Randomly cut springs in a harmonic triangular lattice: the zero-point energy

Atoms of mass 1 (A) and 2 (B) on an infinite triangular lattice whose B atoms form a kagome net, with A atoms in its hexagons move in two dimensions. A spring along the unit vector d costs ½K(d·(x_i − x_j))², with K = 1 to first neighbours (3 springs per atom). Independently, with probability 1/5, each spring is removed.
Bound the quantum ground-state energy per atom, e, with ħ = 1.

Bounds and ranges, including those in percent, are rounded outwards (lower ends down, upper ends up). Gaps and other percentages come from the printed bounds.

Let ξ = 1 or 0 be the factor on a spring's stiffness, so that ξ_k = ⟨ξᵏ⟩ = 0.8 for every k ≥ 1. With D the force-constant matrix in mass-weighted coordinates, e = ½ tr √D per atom. This is 1.28080 to 1.28100 if every ξ = 1, and 0 if every ξ = 0. It is jointly concave in the ξ's and, as a trace norm, jointly convex in their square roots. By Jensen's inequality, the uniform crystal with ξ = 0.8 gives e ≤ 1.146, and that with ξ = 0.64 = ⟨√ξ⟩² gives e ≥ 1.024. The latter is also the energy of two pure domains, up to rounding.

At most μ₀ = 2 modes per atom can have ω > 0. The moments μ_k = tr Dᵏ per atom are sums over closed walks on the springs. Staying on one has the weight K(1/m_i + 1/m_j), and stepping to another at the same atom ±K/m times the cosine of their angle. Using one spring j times brings a factor ξ_j:
μ₁ = (15/4)ξ₁ = 3
μ₂ = (39/8)ξ₂ + (21/4)ξ₁² = 7.26
μ₃ = (105/16)ξ₃ + (171/8)ξ₁ξ₂ + (285/64)ξ₁³ = 21.21
μ₄ = (291/32)ξ₄ + (159/4)ξ₁ξ₃ + (2805/128)ξ₂² + (2703/64)ξ₁²ξ₂ − (39/128)ξ₁⁴ = 68.2392

Now 2e sums ω over the modes, and μ_k sums ω²ᵏ. By Hölder's inequality, e ≤ ½√(μ₀μ₁) ≤ 1.2248 and e ≥ ½√(μ₁³/μ₂) ≥ 0.9642. Polynomials that are nonnegative for ω ≥ 0 and have no odd power beyond ω, summed over the modes, do better:
(ω − 1)²(ω − 2)²(ω² + 6ω + 11) = ω⁶ − 12ω⁴ + 75ω² − 108ω + 44 ≥ 0, so 216e ≤ 44μ₀ + 75μ₁ − 12μ₂ + μ₃, or e ≤ 1.1440.
ω(ω − 1)²(ω − 2)²(11ω³ + 66ω² + 139ω + 108) = 11ω⁸ − 114ω⁶ + 411ω⁴ − 740ω² + 432ω ≥ 0, so 864e ≥ 740μ₁ − 411μ₂ + 114μ₃ − 11μ₄, or e ≥ 1.0456.

Such polynomials with n double roots need the moments up to μ_2n, and the best roots are Gauss nodes. The moments are exact, from an expansion in the fluctuations of ξ with the listed number of terms.
n | μ_2n/μ_(2n−1) | terms | e ≥ | e ≤ | gap/upper bound | seconds from n − 1 to n
2 | 3.22 | 2640 | 1.060 | 1.136 | 6.7% | 0.01
3 | 3.52 | 29748 | 1.085 | 1.120 | 3.1% | 0.09
4 | 3.67 | 311212 | 1.0952 | 1.1139 | 1.7% | 1
5 | 3.75 | 3138812 | 1.1002 | 1.1117 | 1.0% | 12
In all, 1.1002 ≤ e ≤ 1.1117.

The random mixture lies 7.3% to 8.5% above two pure domains. At other probabilities, with n = 4:
probability | μ₁ | μ₂ | e ≥ | e ≤ | excess over domains
0.1 | 3.375 | 8.64 | 1.1888 | 1.2016 | 3.1% to 4.3%
0.25 | 2.8125 | 6.609375 | 1.0449 | 1.0674 | 8.7% to 11.2%
0.5 | 1.875 | 3.75 | 0.7538 | 0.7666 | 17.6% to 19.8%
0.75 | 0.9375 | 1.546875 | 0.39983 | 0.40140 | 24.8% to 25.4%
0.9 | 0.375 | 0.54 | 0.164303 | 0.164435 | 28.2% to 28.4%